Mean inverse distances in the exact ground state of masses 4/3, 1 and ∞ and charges −3/2, −1 and 4

In the 3D continuum (ħ = 1), three particles with masses 4/3, 1 and ∞ and charges −3/2, −1 and 4 have
H = 3p₁²/8 + p₂²/2 + 3/(2r₁₂) − 6/r₁₃ − 4/r₂₃.
E is the bottom of the spectrum, with particle 3 fixed. Bound ⟨1/r₁₂⟩ and ⟨1/r₂₃⟩ in the ground state.

Final and intermediate bounds are rounded outwards (lower ones down, upper ones up), with their coefficients rounded in the safe direction and ⟨r₁₂⟩ up. Percentages come from the printed numbers.

1. A trial state. Any state's mean energy bounds E from above. Put r₁₂ = x + y, r₁₃ = x + z, r₂₃ = y + z, with volume r₁₂r₁₃r₂₃ dx dy dz. For the weight exp(−αx − βy − γz), let Π = αβγ. In units of 1/Π³, the overlap (the integral of 1) is 2(α + β + γ)(αβ + αγ + βγ) − 4Π, and the integral of 1/r₁₂ is 2α²β² + (α + β + γ)Π. By parts, ψ = e^(−F) has ⟨p²⟩ = ⟨∇²F⟩/2. Take ψ = exp(r₁₂/2 − 13r₁₃/2 − 3r₂₃).
ψ² has (α, β, γ) = (12, 5, 19), Π = 1140 and overlap 2·36·383 − 4·1140 = 23016. 1/r₁₂ gives 2·60² + 41040 = 48240, 1/r₁₃ gives 2·228² + 41040 = 145008 and 1/r₂₃ gives 2·95² + 41040 = 59090.
Then p₁² gives −(1/2)·48240 + (13/2)·145008 = 918432 and p₂² gives −(1/2)·48240 + 3·59090 = 153150. The kinetic energy is (3/8)·918432 + (1/2)·153150 = 420987 and the net attraction is −(3/2)·48240 + 6·145008 + 4·59090 = 1034048.
Multiplying the exponents by λ gives ⟨H⟩ ≤ 18.2911λ² − 44.9273λ. At λ ≈ 1.228, E ≤ −44.9273²/(4·18.2911) ≤ −27.588. That's below the threshold −24, so a ground state exists.

2. Bazley's bound. Without 3/(2r₁₂) the ground state is exp(−8r₁₃ − 4r₂₃), at −24 − 8 = −32, and the next level is 6 higher. The bare ground state has ⟨r₁₂⟩ = 3/16 + 3/8 − (3·8² + 7·8·4 + 3·4²)/(2·12³) = 185/432, so by Cauchy–Schwarz 3/(2r₁₂) is at least (3/2)/(185/432) times its projector. That lifts this one state and leaves the next level where it is.
E ≥ −32 + min((3/2)/(185/432), 6) = −5272/185 ≥ −28.498.

3. Varying the repulsion. The ground state is a trial state for H + s/r₁₂, so a lower bound L on that gives s⟨1/r₁₂⟩ ≥ L + 27.588.
s = −1.5: L = −32, so ⟨1/r₁₂⟩ ≤ 2.95.
s = −0.75: L = −32 + min((3/4)/0.4283, 6) ≥ −30.249, so ⟨1/r₁₂⟩ ≤ 3.55.
s = 0.5: L = −32 + min(2/0.4283, 6) ≥ −27.331, so ⟨1/r₁₂⟩ ≥ 0.514.
s = 1: L = −32 + min(2.5/0.4283, 6) ≥ −26.163, so ⟨1/r₁₂⟩ ≥ 1.42.
s = 2.3: L = −32 + min(3.8/0.4283, 6) = −26, so ⟨1/r₁₂⟩ ≥ 0.690.

4. Varying particle 2's attraction. The same works for H + s/r₂₃. For 1s exponents a and b, ⟨r₁₂⟩ = 3/(2a) + 3/(2b) − (3a² + 7ab + 3b²)/(2(a + b)³).
s = −3: the exponent becomes 7 and ⟨r₁₂⟩ ≤ 0.2935; L = −24 − 7²/2 + min((3/2)/0.2935, 18) ≥ −43.390, so ⟨1/r₂₃⟩ ≤ 5.27.
s = −1: the exponent becomes 5 and ⟨r₁₂⟩ ≤ 0.3631; L = −24 − 5²/2 + min((3/2)/0.3631, 9.375) ≥ −32.369, so ⟨1/r₂₃⟩ ≤ 4.79.
s = 1: the exponent becomes 3 and ⟨r₁₂⟩ ≤ 0.5422; L = −24 − 3²/2 + min((3/2)/0.5422, 3.375) ≥ −25.734, so ⟨1/r₂₃⟩ ≥ 1.85.

5. The virial theorem. The kinetic energy is T = −E ≥ 27.588, and dilating the bare bound −32 limits the attraction to 2√(32T). The repulsion is the attraction less 2T, and that limit falls for T > 8, so ⟨1/r₁₂⟩ ≤ 2(√(32·27.588) − 27.588)/(3/2) ≤ 2.84.

Result: 1.42 ≤ ⟨1/r₁₂⟩ ≤ 2.84 and 1.85 ≤ ⟨1/r₂₃⟩ ≤ 4.79. The trial state has 2.57 and 3.15, and the widths are 55.3% and 93.3% of those, against 3.3% for the energy. A large basis gives 2.49 and 2.99 (uncertified).

Second case. Three particles with masses 4/3, 1 and ∞ and charges −2, −1 and 4 have
H = 3p₁²/8 + p₂²/2 + 2/r₁₂ − 8/r₁₃ − 4/r₂₃.

1. A trial state. Take ψ = exp(−5r₁₃/2 − r₂₃/2).
ψ² has (α, β, γ) = (5, 1, 6), Π = 30 and overlap 2·12·41 − 4·30 = 864. 1/r₁₂ gives 2·5² + 360 = 410, 1/r₁₃ gives 2·30² + 360 = 2160 and 1/r₂₃ gives 2·6² + 360 = 432.
Then p₁² gives (5/2)·2160 = 5400 and p₂² gives (1/2)·432 = 216. The kinetic energy is (3/8)·5400 + (1/2)·216 = 2133 and the net attraction is −2·410 + 8·2160 + 4·432 = 18188.
Multiplying the exponents by λ gives ⟨H⟩ ≤ 2.46875λ² − 21.0509λ. At λ ≈ 4.263, E ≤ −21.0509²/(4·2.46875) ≤ −44.874. That's below the threshold −128/3, so a ground state exists.

2. Bazley's bound. Without 2/r₁₂ the ground state is exp(−32r₁₃/3 − 4r₂₃), at −128/3 − 8 = −152/3, and the next level is 6 higher. The bare ground state has ⟨r₁₂⟩ = 3/(64/3) + 3/8 − (3·(32/3)² + 7·(32/3)·4 + 3·4²)/(2·(44/3)³) ≤ 0.4066, so by Cauchy–Schwarz 2/r₁₂ is at least 2/0.4066 times its projector.
E ≥ −152/3 + min(2/0.4066, 6) ≥ −45.748.

3. Varying the repulsion. The ground state is a trial state for H + s/r₁₂, so a lower bound L on that gives s⟨1/r₁₂⟩ ≥ L + 44.874.
s = −2: L = −152/3 ≥ −50.667, so ⟨1/r₁₂⟩ ≤ 2.90.
s = −1: L = −152/3 + min(1/0.4066, 6) ≥ −48.208, so ⟨1/r₁₂⟩ ≤ 3.34.
s = 0.2: L = −152/3 + min(2.2/0.4066, 6) ≥ −45.256, so ⟨1/r₁₂⟩ ≥ −1.91.
s = 0.4: L = −152/3 + min(2.4/0.4066, 6) ≥ −44.765, so ⟨1/r₁₂⟩ ≥ 0.272.
s = 1.6: L = −152/3 + min(3.6/0.4066, 6) ≥ −44.667, so ⟨1/r₁₂⟩ ≥ 0.129.

4. Varying particle 2's attraction. The same works for H + s/r₂₃.
s = −3: the exponent becomes 7 and ⟨r₁₂⟩ ≤ 0.2633; L = −128/3 − 7²/2 + min(2/0.2633, 18.375) ≥ −59.571, so ⟨1/r₂₃⟩ ≤ 4.90.
s = −1: the exponent becomes 5 and ⟨r₁₂⟩ ≤ 0.3380; L = −128/3 − 5²/2 + min(2/0.3380, 9.375) ≥ −49.250, so ⟨1/r₂₃⟩ ≤ 4.38.
s = 1: the exponent becomes 3 and ⟨r₁₂⟩ ≤ 0.5247; L = −128/3 − 3²/2 + min(2/0.5247, 3.375) ≥ −43.792, so ⟨1/r₂₃⟩ ≥ 1.08.

5. The virial theorem. The kinetic energy is T = −E ≥ 44.874, and dilating the bare bound −152/3 limits the attraction to 2√((152/3)T). The repulsion is the attraction less 2T, and that limit falls for T > 38/3, so ⟨1/r₁₂⟩ ≤ 2(√((152/3)·44.874) − 44.874)/2 ≤ 2.81.

Result: 0.272 ≤ ⟨1/r₁₂⟩ ≤ 2.81 and 1.08 ≤ ⟨1/r₂₃⟩ ≤ 4.38. The trial state has 2.02 and 2.13, and the widths are 126% and 155% of those, against 1.9% for the energy. A large basis gives 2.15 and 2.35 (uncertified).